Cluster expansion of a lattice gas on the simple cubic lattice: how to share the energy among clusters

The infinite simple cubic lattice consists of the integer points (x, y, z), with metric R² = x² + y² + z². Each site has an occupation n = 0 or 1, and H = Σ V nᵢnⱼ + Σ W nᵢnⱼnₖ + Σ Y nᵢnⱼnₖnₗ − Σ μ nᵢ, counting each pair once, with couplings labelled by symmetry class. W₁ acts on every image of the right triangle (0,0,0), (1,0,0), (0,1,0) (12 per site). W₂ acts on every image of the straight row (0,0,0), (1,0,0), (2,0,0) (3 per site). W₃ acts on every image of the right triangle (0,0,0), (1,1,0), (0,0,1) (24 per site). Y acts on every image of the square (0,0,0), (1,0,0), (0,1,0), (1,1,0) (3 per site).

class | R² | example | pairs per site
1 | 1 | (0,0,0) to (1,0,0) | 3
3 | 3 | (0,0,0) to (1,1,1) | 4

Bound the ground-state energy per site, E₀, for (V₁, V₃, W₁, W₂, W₃, Y, μ) = (−12, 4, 4, 2, 2, −1, 40), (3, −2, −1, 1, 1, 1, 7) and (8, 1, −1, 1, 3, −3, 120).

With spatial averages θ = ⟨n⟩, P = ⟨nᵢnⱼ⟩, T = ⟨nᵢnⱼnₖ⟩ and U = ⟨nᵢnⱼnₖnₗ⟩, the energy per site is E = 3V₁P₁ + 4V₃P₃ + 12W₁T₁ + 3W₂T₂ + 24W₃T₃ + 3YU − μθ. If a cluster's energy ε averages to E over its symmetry images, then E₀ ≥ min ε. Equal shares divide each coefficient by the number of such terms in the cluster. Optimized shares, from a linear program, move weight between terms that are congruent under the lattice's symmetries. Consistent marginals also allow differences of congruent products that are not in H, which average to zero too. Every bound is checked exactly on all states. The clusters need not be nested, and a site's letter also stands for its value.

sites | cluster | terms in θ, P₁, P₃, T₁, T₂, T₃, U | states up to symmetry
6 | a (−1,0,0), b (0,0,0), c (1,0,0), d (0,1,0), e (0,0,1), f (0,1,1) | 6, 6, 2, 8, 1, 6, 1 | 36
10 | a (0,0,−1), b (1,0,−1), c (0,−1,0), d (1,−1,0), e (0,0,0), f (1,0,0), g (0,1,0), k (1,1,0), l (0,0,1), m (1,0,1) | 10, 13, 8, 24, 4, 32, 4 | 123
12 | a (0,0,0), b (1,0,0), c (2,0,0), d (0,1,0), e (1,1,0), f (2,1,0), g (0,0,1), k (1,0,1), l (2,0,1), m (0,1,1), o (1,1,1), p (2,1,1) | 12, 20, 8, 44, 4, 48, 11 | 378
13 | a (−1,0,−1), b (0,0,−1), c (0,1,−1), d (−1,−1,0), e (0,−1,0), f (−1,0,0), g (0,0,0), k (1,0,0), l (0,1,0), m (1,1,0), o (0,−1,1), p (0,0,1), r (1,0,1) | 13, 18, 12, 36, 3, 48, 6 | 828

The 6-site cluster can be checked by hand. The table below lists its states up to symmetry, with their sums of the terms in θ, P₁, P₃, T₁, T₂, T₃, U, and their energies.
For (−12, 4, 4, 2, 2, −1, 40), equal shares for (θ, P₁, P₃, T₁, T₂, T₃, U) are (−20/3, −6, 8, 6, 6, 8, −3), which gives ε₁ ≥ −89/3. Adding −(709/75)f + (491/75)(d + e) − (68/15)(a + c) + (407/75)b − (7/25)(df + ef) − (82/25)(bd + be) + (89/25)(ab + bc) + (3/25)de − (3/25)bf + (7/25)def + (116/25)(bdf + bef) − (109/25)bde − (13/10)(abd + abe + bcd + bce), which averages to 0, gives ε₁′ ≥ −563/25.
For (3, −2, −1, 1, 1, 1, 7), equal shares are (−7/6, 3/2, −4, −3/2, 3, 4, 3), which gives ε₂ ≥ −23/2. Adding (65/12)f − (31/12)(d + e) + (7/6)(a + c) − (31/12)b − (9/4)(df + ef) + (27/8)(bd + be) − (9/8)(ab + bc) + (15/4)de − (15/4)bf − (5/4)def + (5/8)(bdf + bef), which averages to 0, gives ε₂′ ≥ −15/4.
For (8, 1, −1, 1, 3, −3, 120), equal shares are (−20, 4, 2, −3/2, 3, 12, −9), which gives ε₃ ≥ −177/2. Adding −(81/11)f + (83/11)(d + e) + (8/11)(a + c) − (101/11)b − (171/11)(df + ef) + (389/22)(bd + be) − (47/22)(ab + bc) + (17/11)de − (17/11)bf + (295/22)def + (19/22)bde − (157/44)(abd + abe + bcd + bce), which averages to 0, gives ε₃′ ≥ −681/11.

abcdef | sums of its terms | 3ε₁ | 50ε₁′ | 6ε₂ | 8ε₂′ | 2ε₃ | 44ε₃′
000000 | 0, 0, 0, 0, 0, 0, 0 | 0 | 0 | 0 | 0 | 0 | 0
000001 | 1, 0, 0, 0, 0, 0, 0 | −20 | −806 | −7 | 34 | −40 | −1204
000010 | 1, 0, 0, 0, 0, 0, 0 | −20 | −6 | −7 | −30 | −40 | −548
000011 | 2, 1, 0, 0, 0, 0, 0 | −58 | −1126 | −5 | −2 | −72 | −2260
000110 | 2, 0, 0, 0, 0, 0, 0 | −40 | −6 | −14 | −30 | −80 | −1028
000111 | 3, 2, 0, 1, 0, 0, 0 | −78 | −1126 | −12 | −30 | −107 | −2724
001000 | 1, 0, 0, 0, 0, 0, 0 | −20 | −560 | −7 | 0 | −40 | −848
001001 | 2, 0, 1, 0, 0, 0, 0 | −16 | −966 | −38 | 2 | −76 | −1964
001010 | 2, 0, 0, 0, 0, 0, 0 | −40 | −566 | −14 | −30 | −80 | −1396
001011 | 3, 1, 1, 0, 0, 1, 0 | −30 | −886 | −12 | −2 | −84 | −2492
001110 | 3, 0, 0, 0, 0, 0, 0 | −60 | −566 | −21 | −30 | −120 | −1876
001111 | 4, 2, 1, 1, 0, 2, 0 | −26 | −486 | 5 | 2 | −95 | −2428
010000 | 1, 0, 0, 0, 0, 0, 0 | −20 | −62 | −7 | −30 | −40 | −1284
010001 | 2, 0, 0, 0, 0, 0, 0 | −40 | −874 | −14 | −26 | −80 | −2556
010010 | 2, 1, 0, 0, 0, 0, 0 | −58 | −532 | −5 | −21 | −72 | −878
010011 | 3, 2, 0, 1, 0, 0, 0 | −78 | −1126 | −12 | −30 | −107 | −2724
010110 | 3, 2, 0, 1, 0, 0, 0 | −78 | −914 | −12 | 6 | −107 | −432
010111 | 4, 4, 0, 4, 0, 0, 1 | −89 | −1126 | −10 | −14 | −158 | −2724
011000 | 2, 1, 0, 0, 0, 0, 0 | −58 | −744 | −5 | −27 | −72 | −2050
011001 | 3, 1, 1, 0, 0, 1, 0 | −30 | −756 | −12 | −23 | −84 | −2706
011010 | 3, 2, 0, 1, 0, 0, 0 | −78 | −979 | −12 | −30 | −107 | −1867
011011 | 4, 3, 1, 2, 0, 2, 0 | −26 | −373 | 5 | −7 | −90 | −2569
011110 | 4, 3, 0, 3, 0, 0, 0 | −80 | −1126 | −28 | −15 | −145 | −1644
011111 | 5, 5, 1, 6, 0, 3, 1 | 5 | 262 | 22 | 29 | −120 | −2264
101000 | 2, 0, 0, 0, 0, 0, 0 | −40 | −1120 | −14 | 0 | −80 | −1696
101001 | 3, 0, 2, 0, 0, 0, 0 | −12 | −1126 | −69 | −30 | −112 | −2724
101010 | 3, 0, 0, 0, 0, 0, 0 | −60 | −1126 | −21 | −30 | −120 | −2244
101011 | 4, 1, 2, 0, 0, 2, 0 | −2 | −646 | −19 | −2 | −96 | −2724
101110 | 4, 0, 0, 0, 0, 0, 0 | −80 | −1126 | −28 | −30 | −160 | −2724
101111 | 5, 2, 2, 1, 0, 4, 0 | 26 | 154 | 22 | 34 | −83 | −2132
111000 | 3, 2, 0, 0, 1, 0, 0 | −78 | −1126 | 15 | 0 | −98 | −2684
111001 | 4, 2, 2, 0, 1, 2, 0 | −2 | −338 | 8 | 4 | −82 | −2724
111010 | 4, 3, 0, 2, 1, 0, 0 | −80 | −1126 | −1 | −15 | −136 | −2724
111011 | 5, 4, 2, 3, 1, 4, 0 | 44 | 680 | 40 | 40 | −67 | −2282
111110 | 5, 4, 0, 5, 1, 0, 0 | −64 | −1038 | −26 | −12 | −177 | −2724
111111 | 6, 6, 2, 8, 1, 6, 1 | 117 | 1950 | 72 | 96 | −76 | −1672

For (−12, 4, 4, 2, 2, −1, 40), take particles only where z ≡ 0 mod 2 (2-site cell, space group P4/mmm). Its moments (θ, P₁, P₃, T₁, T₂, T₃, U) are (1/2, 1/3, 0, 1/6, 1/3, 0, 1/6), so E₀ ≤ −45/2. The table gives a lowest state of each cluster under equal shares, and its lower bounds. Gaps, in brackets, are relative to the ordering energy (a uniformly random configuration’s energy minus this one’s), −199/16 + 45/2 = 161/16. An entry “same” repeats the bound to its left.

sites | lowest state | equal | optimized | marginals
6 | 010111 | −89/3 (71%) | −428/19 (0.26%) | −563/25 (0.20%)
10 | 0011111100 | −673/26 (34%) | −45/2 | same
12 | 101101101101 | −5426/165 (103%) | −45/2 | same
13 | 0001110111000 | −928/39 (13%) | −45/2 | same

So E₀ = −45/2. On 6 sites equal shares pick 010111, which, averaged over the cluster's symmetries, gives ⟨a⟩ = 0 but ⟨f⟩ = 1, although these are congruent.

For (3, −2, −1, 1, 1, 1, 7), take particles only at (0,0,0), with periods (1,1,1), (1,−1,1), (−1,1,1) (4-site cell, space group Im-3m). Its moments are (1/4, 0, 1/4, 0, 0, 0, 0), so E₀ ≤ −15/4. Gaps, in brackets, are relative to the ordering energy, −19/16 + 15/4 = 41/16.

sites | lowest state | equal | optimized | marginals
6 | 101001 | −23/2 (302%) | −5 (49%) | −15/4
10 | 0110001001 | −34/5 (119%) | −15/4 | same
12 | 000010101000 | −15/4 | same | same
13 | 0010010100100 | −188/39 (42%) | −15/4 | same

So E₀ = −15/4. On 6 sites equal shares pick 101001, which gives ⟨b⟩ = 0 but ⟨f⟩ = 1. On 6 sites optimized shares still allow 000110 (1/3), 010000 (1/3) and 101001 (1/3), which give ⟨bf⟩ = 0 but ⟨de⟩ = 1/3.

For (8, 1, −1, 1, 3, −3, 120), take vacancies only where 3x + 5y − z ≡ 0, 2, 4, 6, 8 mod 12 (12-site cell, space group C2/m). Its moments are (7/12, 1/6, 1/6, 1/12, 1/12, 1/12, 0), so E₀ ≤ −721/12. Gaps, in brackets, are relative to the ordering energy, −731/16 + 721/12 = 691/48.

sites | lowest state | equal | optimized | marginals
6 | 111110 | −177/2 (197%) | −62 (13%) | −681/11 (13%)
10 | 0011111100 | −859/13 (42%) | −601/10 (0.12%) | same
12 | 101101101101 | −4082/55 (98%) | −481/8 (0.29%) | same
13 | 1011001001101 | −840/13 (31%) | −721/12 | same

So E₀ = −721/12. On 6 sites equal shares pick 111110, which gives ⟨bd⟩ = 1 but ⟨df⟩ = 0.

The linear programs for the two largest clusters took 0.2 s on 12 sites and 0.4 s on 13 sites.